The anatomy of a DQG certificate for the H₆⁻ star at 1.6 Å, (7e, 6o)

The 6 protons are one at the centre (last) and 5 equally spaced on a circle of radius 1.6 Å about it. H is the Coulomb Hamiltonian of 7 electrons in the 6 natural orbitals of a ²A₁ CASSCF/6-31G solution. This finite model is defined by its integrals in double precision, and its lower bounds say nothing about the continuum.

Orbitals (C2v labels; main atomic weights):
1 (a₁): σ; H6 1s 40%, H3/H4 1s 29%, H2/H5 1s 22%
2 (a₁): nonbonding; H3/H4 1s 53%, H1 1s 30%
3 (b₂): nonbonding; H2/H5 1s 64%, H3/H4 1s 34%
4 (a₁): nonbonding; H1 1s 49%, H2/H5 1s 46%
5 (b₂): nonbonding; H3/H4 1s 64%, H2/H5 1s 34%
6 (a₁): σ*; H6 1s 57%, H2/H5 1s 16%

The determinant Φ with occupations |222100⟩ and unpaired spins up lies at −2.9021 hartree. E is H's lowest doublet eigenvalue, in millihartree (mEh) from there, and −E will be called the correlation energy. Which spin and symmetry blocks of the D, Q and G conditions carry the lower bound, and which squares hold its slack?

Energy bounds are rounded outwards (lower ones down, upper ones up). The gaps and percentages that follow come from the printed numbers, except the channels' shares in Φ and Ψ, which are rounded to add up to 100%.

⟨H⟩ is linear in the one- and two-electron density matrices (the moments), so its minimum under conditions that every state obeys is a lower bound, here certified in interval arithmetic. The minimizing moments are called the optimum. With annihilators a, occupations n = a†a and their total N, ⟨B†B⟩ ≥ 0 for any linear combination B of monomials aa (D), a†a† (Q) or a†a (G). For aaa (T1) or a†aa (T2), the three-electron terms cancel in ⟨B†B + BB†⟩ ≥ 0. T2′ is ⟨B†B + CC†⟩ ≥ 0, where C is of type a†aa and B adds single annihilators to it. The moments are averaged over the doublet (Φ's and Ψ's below, too), and obey the sum rules ⟨S²⟩ = 3/4 and ⟨X(N − 7)⟩ = 0 for X = 1 or a†a. So the 7 electrons form 15/2 singlet and 27/2 triplet pairs, and the 5 holes 4 and 6. The singlet operators are P(p,q) = (a_p↑a_q↓ + a_q↑a_p↓)/√2, P(p,p) = a_p↑a_p↓ and C(p,q) = (a†_p↑a_q↑ + a†_p↓a_q↓)/√2, and the triplets are represented by R(p,q) = a_p↑a_q↑ and M(p,q) = a†_p↑a_q↓. Each condition thus splits into a singlet and a triplet channel, which are matrices with a row for each operator.

Full CI (108 ²A₁ functions) gives a state Ψ with the leading weights |222100⟩ 0.698, |221110⟩ 0.051, |211111⟩ 0.048, |202120⟩ 0.037, |220120⟩ 0.037, |212101⟩ 0.030 and occupations 1.961, 1.781, 1.765, 0.969, 0.356, 0.167. Another doublet lies only about 6.7 mEh higher, so an optimum may resemble a mixture of states more than Ψ. Ψ proves E ≤ −142.49 and is numerically exact, so a lower bound's gap to that is its own slack. DQG gives E ≥ −181.9 in 0.1 s, a gap of 39.41 mEh, or 28% of the correlation energy.

The multipliers found write H − L = Σ w B†B, with L the bound and w ≥ 0 in mEh, up to the sum rules and the spin average. So in Φ the squares add up to −L = 181.9 mEh. These are the largest, with the leading terms of each normalized B (all such details are uncertified).
block | terms of B that annihilate Φ | its other terms | w | ⟨B†B⟩ in Φ | product
G singlet B₂ | 0.50 C(2,5) + 0.44 C(3,4) − 0.43 C(3,6) + … | −0.31 C(5,4) + 0.24 C(5,2) + 0.20 C(4,3) − 0.12 C(6,3) | 308 | 0.14 | 43.1
Q singlet A₁ | 0.71 P†(1,1) + 0.43 P†(2,2) + 0.40 P†(3,3) + … | 0.24 P†(5,5) + 0.19 P†(6,6) + … | 285 | 0.093 | 26.5
G singlet A₁ | 0.48 C(3,5) − 0.44 C(2,6) − 0.40 C(2,4) + … | −0.41 C(4,4) + 0.22 C(5,3) − 0.16 C(4,2) − 0.13 C(6,2) + 0.08 C(2,2) + … | 304 | 0.080 | 24.3
Q singlet B₂ | 0.48 P†(3,4) + 0.47 P†(1,5) − 0.46 P†(1,3) + … | −0.25 P†(4,5) + 0.20 P†(5,6) | 247 | 0.072 | 17.8
That is 61% of the sum.

In Ψ they add up to the gap, and the bound would be exact if every B annihilated Ψ. These are the largest there.
block | terms of B that annihilate Φ | its other terms | w | ⟨B†B⟩ in Ψ | product
Q triplet B₂ | 0.60 R†(3,4) − 0.51 R†(1,3) − 0.41 R†(3,6) + … | 0.05 R†(4,5) + 0.04 R†(5,6) | 142 | 0.027 | 3.83
Q triplet A₁ | 0.68 R†(2,4) + 0.51 R†(1,4) + 0.37 R†(1,2) + … | 0.07 R†(4,6) | 136 | 0.027 | 3.67
G singlet B₂ | 0.50 C(2,5) + 0.44 C(3,4) − 0.43 C(3,6) + … | −0.31 C(5,4) + 0.24 C(5,2) + 0.20 C(4,3) − 0.12 C(6,3) | 308 | 0.011 | 3.39
G singlet A₁ | 0.48 C(3,5) − 0.44 C(2,6) − 0.40 C(2,4) + … | −0.41 C(4,4) + 0.22 C(5,3) − 0.16 C(4,2) − 0.13 C(6,2) + 0.08 C(2,2) + … | 304 | 0.011 | 3.34
That is 36% of the sum.

Each channel's share of those two sums, over all its squares before rounding, and the bound without it:
channel | rows | in Φ | in Ψ | E ≥ without it | factor on the gap
D singlet | 21 | 7% | 9% | −183.9 | ×1.05
D triplet | 15 | < 1% | < 1% | −181.9 | ×1.00
Q singlet | 21 | 42% | 13% | −214.1 | ×1.82
Q triplet | 15 | 1% | 34% | −190.0 | ×1.21
G singlet | 36 | 46% | 28% | −319.0 | ×4.48
G triplet | 36 | 4% | 16% | −185.9 | ×1.10

Without the G singlet, the optimum violates G, for example on orbitals 2, 3, 4, 5 [nonbonding] and 6 [σ*]. Take B₁ = a†₅↑a₂↑, B₂ = a†₃↑a₄↑ and B₃ = a†₅↑a₆↑.
rounded mean of | Ψ | optimum
B₁†B₁ = n₂↑(1−n₅↑) = n₂↑ − n₂↑n₅↑ | 0.785 | 0.523
B₂†B₂ = (1−n₃↑)n₄↑ = n₄↑ − n₃↑n₄↑ | 0.062 | 0.142
B₃†B₃ = (1−n₅↑)n₆↑ = n₆↑ − n₅↑n₆↑ | 0.072 | 0.068
B₁†B₂ = a†₂↑a₅↑a†₃↑a₄↑ = −a†₂↑a†₃↑a₅↑a₄↑ | −0.005 | −0.210
B₁†B₃ = (1 − n₅↑)a†₂↑a₆↑ | −0.005 | −0.123
B₂†B₃ = a†₄↑a₃↑a†₅↑a₆↑ = a†₄↑a†₅↑a₆↑a₃↑ | −0.008 | −0.032
For B = B₁ + 2B₂ + 2B₃, the last column gives ⟨B†B⟩ = 0.523 + 4×0.142 + 4×0.068 − 4×0.210 − 4×0.123 − 8×0.032 = −0.225, against 1.217 in Ψ.

Without the Q singlet, the optimum violates Q, for example on orbitals 1 [σ] and 2, 5 [nonbonding]. Take B₁ = a†₅↑a†₅↓, B₂ = a†₂↑a†₂↓ and B₃ = a†₁↑a†₁↓.
rounded mean of | Ψ | optimum
B₁†B₁ = (1−n₅↑)(1−n₅↓) = 1 − n₅↑ − n₅↓ + n₅↑n₅↓ | 0.758 | 0.465
B₂†B₂ = (1−n₂↑)(1−n₂↓) = 1 − n₂↑ − n₂↓ + n₂↑n₂↓ | 0.050 | 0.060
B₃†B₃ = (1−n₁↑)(1−n₁↓) = 1 − n₁↑ − n₁↓ + n₁↑n₁↓ | 0.009 | 0.037
B₁†B₂ = a₅↓a₅↑a†₂↑a†₂↓ = a†₂↑a†₂↓a₅↓a₅↑ | −0.168 | −0.155
B₁†B₃ = a₅↓a₅↑a†₁↑a†₁↓ = a†₁↑a†₁↓a₅↓a₅↑ | −0.015 | −0.098
B₂†B₃ = a₂↓a₂↑a†₁↑a†₁↓ = a†₁↑a†₁↓a₂↓a₂↑ | 0.009 | −0.035
For B = B₁ + 2B₂ + 2B₃, the last column gives ⟨B†B⟩ = 0.465 + 4×0.060 + 4×0.037 − 4×0.155 − 4×0.098 − 8×0.035 = −0.439, against 0.334 in Ψ.

Without the Q triplet, the optimum violates Q, for example on orbitals 1 [σ] and 6 [σ*]. For B = a†₁↑a†₆↑, B†B = (1−n₁↑)(1−n₆↑) = 1 − n₁↑ − n₆↑ + n₁↑n₆↑ has the mean 0.007 in Ψ, but −0.012 in that optimum.

Without the G triplet, the optimum violates G, for example on orbitals 5 [nonbonding] and 6 [σ*]. For B = a†₅↑a₆↓, B†B = (1−n₅↑)n₆↓ = n₆↓ − n₅↑n₆↓ has the mean 0.038 in Ψ, but −0.022 in that optimum.

Without the D singlet, the optimum violates D, for example on orbitals 4 [nonbonding] and 6 [σ*]. Take B₁ = a₆↓a₆↑ and B₂ = a₄↓a₄↑.
rounded mean of | Ψ | optimum
B₁†B₁ = n₆↑n₆↓ | 0.023 | 0.029
B₂†B₂ = n₄↑n₄↓ | 0.015 | 0.014
B₁†B₂ = a†₆↑a†₆↓a₄↓a₄↑ | −0.001 | 0.031
In the last column the cross term's size exceeds the Cauchy–Schwarz limit √(0.029×0.014) = 0.020. For B = B₁ − B₂, ⟨B†B⟩ = 0.029 + 0.014 − 2×0.031 = −0.019, against 0.040 in Ψ.

Dropping a single symmetry block of G gives these lower bounds, and factors on the gap.
symmetry | rows | singlet | triplet
A₁ | 20 | −255.3 (×2.86) | −184.4 (×1.06)
B₂ | 16 | −244.6 (×2.59) | −182.7 (×1.02)

Adding three-index channels to DQG, one at a time:
added | rows | E ≥ | gap closed | seconds
T1 doublet | 70 | −160.72 | 54% | 0.2
T1 quartet | 20 | −180.8 | 2.8% | 0.1
T2′ doublet | 222 | −149.30 | 83% | 0.7
T2′ quartet | 90 | −166.0 | 40% | 0.2
all four | 402 | −148.47 | 85% | 1.0